The Hartree–Fock weight in 1H-1,2,3-triazole, from energy moments

1H-1,2,3-Triazole, C₂H₃N₃, is the planar ring NH–N–N–CH–CH, numbered 1 to 5 in that order. The ring atoms lie on a circle in the yz plane, with z pointing from its centre to N1 and numbers increasing from +z towards +y, and outside bonds are radial. It has N1–N2 = 1.34, N2–N3 = 1.29, N3–C4 = 1.36, C4–C5 = 1.38, C5–N1 = 1.35, N–H = 1.01 and C–H = 1.09 Å. Ĥ is the Coulomb Hamiltonian of 6 π electrons (30 more are frozen) in 5 orbitals: π₁² π₂² π₃² of Hartree–Fock (RHF) in cc-pVDZ, and the 2 virtual π combinations closest to the STO-3G space. Its rounded integrals define a finite-basis problem, not the continuum one. Energies are in mEh, with totals counted from E(RHF) = −240.786 Eh. The Fock levels are π₁ −641 (38% on N1), π₂ −422 (41% on N3), π₃ −357 (36% on C4), π₄ 228 (37% on N2) and π₅ 318 (45% on C4). Percentages are uncertified weights of orbitals on atoms and, below, of vectors in excitations i → a of the RHF determinant (only the largest are listed).

ψ is the lowest of 50 ¹A′ states (in Cs), with energy E₀. Bound w = |⟨Φ|ψ⟩|², for the RHF determinant Φ, from its Lanczos coefficients a_k (diagonal) and b_k, which encode its energy moments, and a sharp floor under the second level. Bounds are rounded outwards. Widths are taken from the printed bounds; other table entries, intermediate steps and diagnostics use unrounded values.

As exceptions, (V/D)², the share of the variance and the share of the slack come from the printed numbers.

The second ¹A′ level (35% π₃ → π₄), rounded down, is β = 249. A verified Cholesky factorization of Ĥ − β plus a rank-one term proves that only ψ lies below it (this step needs the whole matrix, and is not timed below). So w is Φ's whole weight below 249. These are the heaviest excitations in ψ, each with the norm V and mean energy D of its part of ĤΦ, and the first-order weight (V/D)² (all uncertified):
excitation | coupling V | energy D | (V/D)² | weight in ψ
π₃² → π₄² | 79 | 737 | 0.011 | 0.010
π₂² → π₄² | 90 | 798 | 0.013 | 0.0093
π₃² → π₅² | 85 | 839 | 0.010 | 0.0078
π₂ π₃ → π₄ π₅ | 80 | 895 | 0.0080 | 0.0072
π₁ π₂ → π₄ π₅ | 62 | 1191 | 0.0027 | 0.0055

Their V² make up 65% of the variance, b₁² = 221.72². With a₁ = 0, Cantelli's inequality gives w ≥ 249²/(249² + 221.72²) ≈ 0.557. Next, a₂ = 891.46, so the Ritz values are 445.73 ∓ √(445.73² + 221.72²) = −52.10 and 943.56. As E₀ is below the first, averaging (Ĥ − 943.56)² in Φ gives w ≤ (221.72² + 943.56²)/995.66² ≈ 0.948 (Gauss). For the other side, the pivots of the Lanczos matrix minus β start from d₁ = −249, with d₂ = 891.46 − 249 + 221.72²/249 = 839.9. Closing the chain with a* = β + b₂²/d₂ = 249 + 326.59²/839.9 = 376.0 makes β an eigenvalue, with the levels −68.3, 249 and 1086.8 (Gauss–Radau) and the lowest eigenvector (1, −0.3081, 0.2265). No spectrum with these moments has less weight below β (Chebyshev–Markov–Stieltjes), so w ≥ 1/(1 + 0.3081² + 0.2265²) ≈ 0.872.

Repeating this for 7 steps (0.3 ms to find a_k and b_k), the lowest levels also enclose E₀ (Lehmann, Ritz). The last column uses the uncertified w = 0.93447:
k | a_k | b_k | d_k | a* | E₀ ≥ | E₀ ≤ | w ≥ | w ≤ | width/(1 − w)
1 | 0 | 222 | −249 | 52 | −197.5 | 0 | 0.557 | 1 | 6.8
2 | 891 | 327 | 840 | 376 | −68.4 | −52.1 | 0.872 | 0.948 | 1.2
3 | 1530 | 575 | 1154 | 536 | −58.2 | −55.8 | 0.924 | 0.938 | 0.21
4 | 1495 | 567 | 959 | 584 | −56.88 | −56.49 | 0.9324 | 0.9354 | 0.046
5 | 1473 | 486 | 890 | 515 | −56.665 | −56.608 | 0.93416 | 0.93470 | 0.0082
6 | 1233 | 614 | 719 | 774 | −56.642 | −56.628 | 0.93439 | 0.93455 | 0.0024
7 | 1392 | 528 | 618 | 699 | −56.6374 | −56.6343 | 0.934446 | 0.934487 | 0.00063

At k = 3, 75% of the slack is in the lower bound, whose spectrum puts 0.023 at 249. The true second level has 0.00011, and the heaviest excited levels have 0.014 at 630 (25% π₃² → π₄²), 0.0078 at 701 (27% π₂ π₃ → π₄ π₅) and 0.013 at 888 (30% π₁ π₃ → π₄²), uncertified. Lowering β to 96 or 4 would leave w ≥ 0.896 or 0.751. Knowing E₀ = −56.64 would give Eckart's w ≥ 249/305.64 ≈ 0.814, and Gordon's w ≤ 1/(1 + (56.64/221.72)²) ≈ 0.939, and then [0.9253, 0.9354] at k = 2, [0.9330, 0.9347] at k = 3 and [0.93423, 0.93451] at k = 4.